Barta's bound for the XY model on a polyhedron of 4 triangles and 4 pentagons

For 10 spins 1/2, H = Σ (−SᵢˣSⱼˣ − SᵢʸSⱼʸ) over 16 bonds: 1–2, 1–7, 1–8, 2–3, 2–4, 3–4, 3–9, 4–5, 4–6, 5–6, 5–10, 6–7, 7–8, 8–9, 8–10, 9–10. Bound the lowest energy E with total Sᶻ = 0, and the step from E to the lowest energy with Sᶻ = 1.

Bounds are rounded outwards (lower ones down, upper ones up) unless marked “about”, and the stars' minima are rounded down. Errors and the step's range come from the printed bounds.

Every exchange element is −1/2, though the graph has odd loops, so E ≥ min Hψ/ψ for any ψ > 0 on the 252 configurations with 5 spins down. If a counts antiparallel bonds, ψ = 1 has Hψ/ψ = −0.5a. As a is at most 12 and averages 16×2×5×5/(10×9) = 80/9, −6 ≤ E ≤ −4.444.

Take ψ = tᵃ with t = 1.16. Exchanging an antiparallel bond's spins adds −½t^(the change in a) to the diagonal energy. The worst configuration at each a:
a | configurations | down spins of the worst | Hψ/ψ
12 | 14 | {1,3,5,6,8} | −½(2 + 4t⁻¹ + 4t⁻² + 2t⁻³) ≥ −4.852
11 | 32 | {1,3,4,5,8} | −½(t + 4 + 4t⁻¹ + 2t⁻²) ≥ −5.048
10 | 56 | {1,3,4,5,7} | −½(2t² + 2t + 2t⁻¹ + 4t⁻²) ≥ −4.854
9 | 64 | {1,2,4,5,8} | −½(2t² + 3t + 2 + 2t⁻¹) ≥ −4.948
8 | 28 | {3,4,6,7,9} | −½(4t² + 4t) ≥ −5.012
7 | 16 | {1,2,3,6,7} | −½(2t³ + 2t² + t + 2t⁻¹) ≥ −4.349
6 | 40 | {1…5} | −½(t⁴ + 2t³ + 2t² + 1) ≥ −4.312
4 | 2 | {2…6} | −½(4t⁴) ≥ −3.622
So E ≥ −5.048. Raising t worsens the row a = 8, and lowering it a = 11. Numerically, those values of a hold 6.6% and 24% of the true state's weight.

For comparison, a star of d bonds with Sᶻ = m has its lowest level at −Δ/4 − ½√((d+1)²/4 + (Δ² − 1)m²) if |m| ≤ (d − 1)/2, where Δ = 0 is the zz coupling. Its polarized states, at Δd/4, lie higher. H is half the sum of the stars of 3 and 4 bonds around every site, with the minima −4/4 and −½√(2.5² − 1×0.5²), so E ≥ ½(−8×1 − 2×1.225) = −5.225.

The eigenvector certifies −4.73621 ≤ E ≤ −4.73620. Barta's and Rayleigh's bounds, each optimized, with parameters counted after symmetry and errors relative to that upper end:
  tᵃ (1 parameter): −5.039 (6.4%) and −4.725 (0.24%)
  a factor per bond (3 parameters): −4.958 (4.7%) and −4.7287 (0.16%)
  + pairs at distance 2 (7 parameters): −4.749 (0.27%) and −4.73617 (<0.001%)
  + all pairs (7 parameters): −4.749 (0.27%) and −4.73617 (<0.001%)
Rayleigh's best t is about 1.203, and at its unrounded value Barta's bound is about −5.3.

With 4 spins down, such functions give [−4.592, −4.53816]. So by them alone the step lies between −4.592 + 4.73617 = 0.14417 and −4.53816 + 4.749 = 0.21084. That sector's eigenvector certifies [−4.53912, −4.53911], and the two eigenvectors narrow the difference to [0.19708, 0.1971].